Zero-range trimers of one atom each of ⁴¹K, ²³Na and ⁷Li

One atom each of ⁴¹K, ²³Na and ⁷Li are at rest in the continuum, with orbital angular momentum L = 0. Units are such that ħ²/2m = 7/41, 7/23 and 1. The ⁴¹K–⁷Li and ²³Na–⁷Li pairs alone have zero-range s-wave forces, which act only while the third particle's wave number q is below Λ = 1. The scattering length is a₁ = −30, −200, −3000, ∞, 1000, 100 or 40 for the first, with a₂ = ∞. Enclose the trimers' energies E = −B.

Bounds and ranges are rounded outwards (lower ends down, upper ends up), with λ and each entry of Schur's maximum rounded up. Percentage excesses and successive ratios come from the printed bounds.

Counting levels. Below the dimer threshold, the number of levels under −B equals the number of eigenvalues above 1 of the Skorniakov–Ter-Martirosian kernel K(q, q′) on 0 < q < Λ (Birman–Schwinger). With k = ħ²/2m, a pair ij and its spectator l have kinetic energy κp² + νq², where κ = kᵢ + kⱼ and ν = kₗ + kᵢkⱼ/κ, and d(q) is the pair's inverse scattering amplitude. Passing a particle k from a pair κ to a pair κ′ contributes w/(π sin φ) times the Legendre function Q₀(z) = artanh(1/z), where sin φ = k/√(κκ′) and w counts the exchanges:
⁴¹K–⁷Li has κ = 48/41 and ν ≈ 0.4502, so d₁(q) = √(0.3845q² + (41/48)B) − 1/a₁;
²³Na–⁷Li has κ = 30/23 and ν ≈ 0.4041, so d₂(q) = √(0.3098q² + (23/30)B) − 1/a₂;
w = 1 and sin φ ≈ 0.8092 give K₁₂ ≈ 0.3933 Q₀[((30/23)q² + (48/41)q′² + B)/(2qq′)]/√(d₁(q) d₂(q′)).
K is symmetric, and its other blocks vanish. These decimals are rounded, and everything is calculated from the unrounded κ, ν and sin φ.

Scale invariance. At B = 1/a = 0 and without the cut-off, each block multiplies q^(is − 1/2) by 2w sinh(φs)/[s sin 2φ cosh(πs/2)], with q measured in units of √κ. At s = 0 these form the matrix [0, 1.9832; 1.9832, 0], whose top eigenvalue is at most λ = 1.984. It falls to 1 at s₀ ∈ [0.92092, 0.92093], so when every a is infinite there is an Efimov tower, with energy ratios tending to exp(2π/s₀) ≈ 918. Since Q₀ is positive and falls as B grows, Schur's test rules out levels below −B if d(q) ≥ λq√(ν/κ) for all q < Λ. Take a₁ = −200. The worst q is Λ, so B ≤ max of κ(λΛ√(ν/κ) + 1/a)² − νΛ², that is of 1.31 and 1.19.

Sharper tests. A trace of K² or K⁴ below 1 also excludes levels. For two-sided bounds, K is interpolated at n Gauss points on each of about 8 panels (more at shallower depths). Analyticity bounds the error in the Hilbert–Schmidt norm by a δ ∝ 3⁻ⁿ, and no eigenvalue moves by more. For the lowest level:
test | B ≥ | B ≤ | its excess over the best lower bound | time
Schur's test | – | 1.31 | 14245% | <0.01 s
tr K² < 1 | – | 0.0483 | 429% | 0.08 s
tr K⁴ < 1 | – | 0.0231 | 153% | 0.09 s
n = 7, δ ≈ 0.14 | 0.00046 | 0.026 | 185% | 0.2 s
n = 10, δ ≈ 0.0050 | 0.00875 | 0.00952 | 4.2% | 0.2 s
n = 14, δ ≈ 6.2×10⁻⁵ | 0.009127 | 0.009137 | 0.053% | 0.2 s
n = 19, δ ≈ 2.6×10⁻⁷ | 0.009132161 | 0.009132230 | 0.00076% | 0.3 s
At that level K's largest eigenvalues in size are about 1.000, −1.000, −0.303, 0.303 and −0.099; all but the 1 are slack in the traces. As the depth below threshold shrinks, the three highest eigenvalues rise (uncertified; the trace runs over all, unrounded):
depth | first | second | third | tr K²
0.9 | 0.1322 | 0.00483 | 0.00025 | 0.03498
0.09 | 0.5594 | 0.0884 | 0.0174 | 0.6420
0.009 | 1.002 | 0.3046 | 0.0999 | 2.218
0.0009 | 1.285 | 0.5527 | 0.2351 | 4.053
9×10⁻⁵ | 1.440 | 0.7587 | 0.3812 | 5.701
9×10⁻⁷ | 1.532 | 0.9511 | 0.5738 | 7.576
9×10⁻⁹ | 1.538 | 0.9740 | 0.6145 | 7.992

The spectrum, with n = 19 (14 for the last column) and up to five levels. Depths are measured from the threshold.
a₁ | threshold B | depths of the levels | any other is shallower than
−30 | 0 | [0.005843, 0.005844] | 5×10⁻¹⁰
−200 | 0 | [0.009132, 0.009133] | 5×10⁻¹⁰
−3000 | 0 | [0.009748, 0.009749]; [9.054×10⁻⁶, 9.056×10⁻⁶] | 5×10⁻¹⁰
∞ | 0 | [0.0097937, 0.0097939]; [1.0542×10⁻⁵, 1.0543×10⁻⁵]; [1.1478×10⁻⁸, 1.1480×10⁻⁸] | 5×10⁻¹⁰
1000 | 1.171×10⁻⁶ | [0.009927, 0.009929]; [1.457×10⁻⁵, 1.458×10⁻⁵] | 5×10⁻¹⁰
100 | 0.0001171 | [0.01107, 0.01108]; [1.146×10⁻⁵, 1.147×10⁻⁵] | 1×10⁻⁸
40 | 0.0007317 | [0.01275, 0.01276] | 7×10⁻⁸
At a = ∞ successive ratios lie in [928.9, 929.1] and [918.2, 918.6], against the limit of about 918.